Two electrons in a hard sphere of radius 1

In atomic units two electrons have H = −½∇₁² − ½∇₂² + 1/r₁₂, in the continuum ball r < 1, with ψ = 0 at its wall. Enclose E, the second ¹S level.

Bounds are rounded outwards (lower ones, floors and orbital energies down, and upper ones and Ritz values up). Gaps and differences come from the printed numbers.

Inside the ball 1/r₁₂ ≥ 0.5, which leaves independent electrons. Their orbitals, bounded by local energies and named as in hydrogen, put floors under the first levels. The last column is an estimate from above, from the largest basis below.
level | orbitals | their energies | floor | Ritz value
1 | 1s 1s | 4.93, 4.93 | 10.36 | 11.60
2 | 2p 2p | 10.09, 10.09 | 20.68 | 22.04
3 | 1s 2s | 4.93, 19.73 | 25.16 | 26.68
4 | 3d 3d | 16.60, 16.60 | 33.70 | 35.06
5 | 2s 2s | 19.73, 19.73 | 39.96 | 41.33
Given a floor ρ under level 3, Temple's inequality is E ≥ ⟨H⟩ − variance/(ρ − ⟨H⟩) for ⟨H⟩ < ρ. Lehmann's method optimizes it, and can use any later floor that exceeds the previous level's Ritz value, as at levels 3, 4 and 5.

Let x₁, x₂ and x₁₂ be the distances in units of the radius. Trial functions are (1 − x₁)(1 − x₂) times a polynomial Q in them.

All Q up to a given degree, with gaps relative to ⟨1/r₁₂⟩ ≈ 1.80:
degree | functions | level whose floor is used | Lehmann lower | Ritz upper | relative gap | seconds, given the integrals
1 | 3 | 3 | 10 | 24.6 | 8.1 | 0.01
2 | 7 | 4 | 11 | 22.51 | 6.4 | 0.01
3 | 13 | 4 | 21.79 | 22.080 | 0.16 | 0.02
4 | 22 | 5 | 22.012 | 22.0370 | 0.014 | 0.02
5 | 34 | 5 | 22.0315 | 22.03381 | 0.0013 | 0.02
7 | 70 | 5 | 22.033549 | 22.03356303 | 7.8e-6 | 0.02
9 | 125 | 5 | 22.03356170 | 22.03356240 | 3.9e-7 | 0.03
11 | 203 | 5 | 22.03356224 | 22.03356239 | 8.3e-8 | 0.07
The first of these printed bounds to beat the floor 20.68 is at degree 3.

At degree 5, keeping only some powers of x₁₂, with the best Ritz value standing for E:
powers | functions | Lehmann | Ritz | E − Lehmann | Ritz − E
0 only | 12 | no bound | 26.72 | – | 4.7
0, 2, 4 | 20 | 21.953 | 22.052 | 0.081 | 0.018
0, 1 | 21 | 17.5 | 23.2 | 4.5 | 1.2

The best function's kinetic energy is 20.23 (uncertified). As the radius varies:
radius | lower | upper
0.6 | 59.1863 | 59.1864
0.8 | 33.8625 | 33.8626
1 | 22.0335 | 22.0336
1.2 | 15.5498 | 15.5499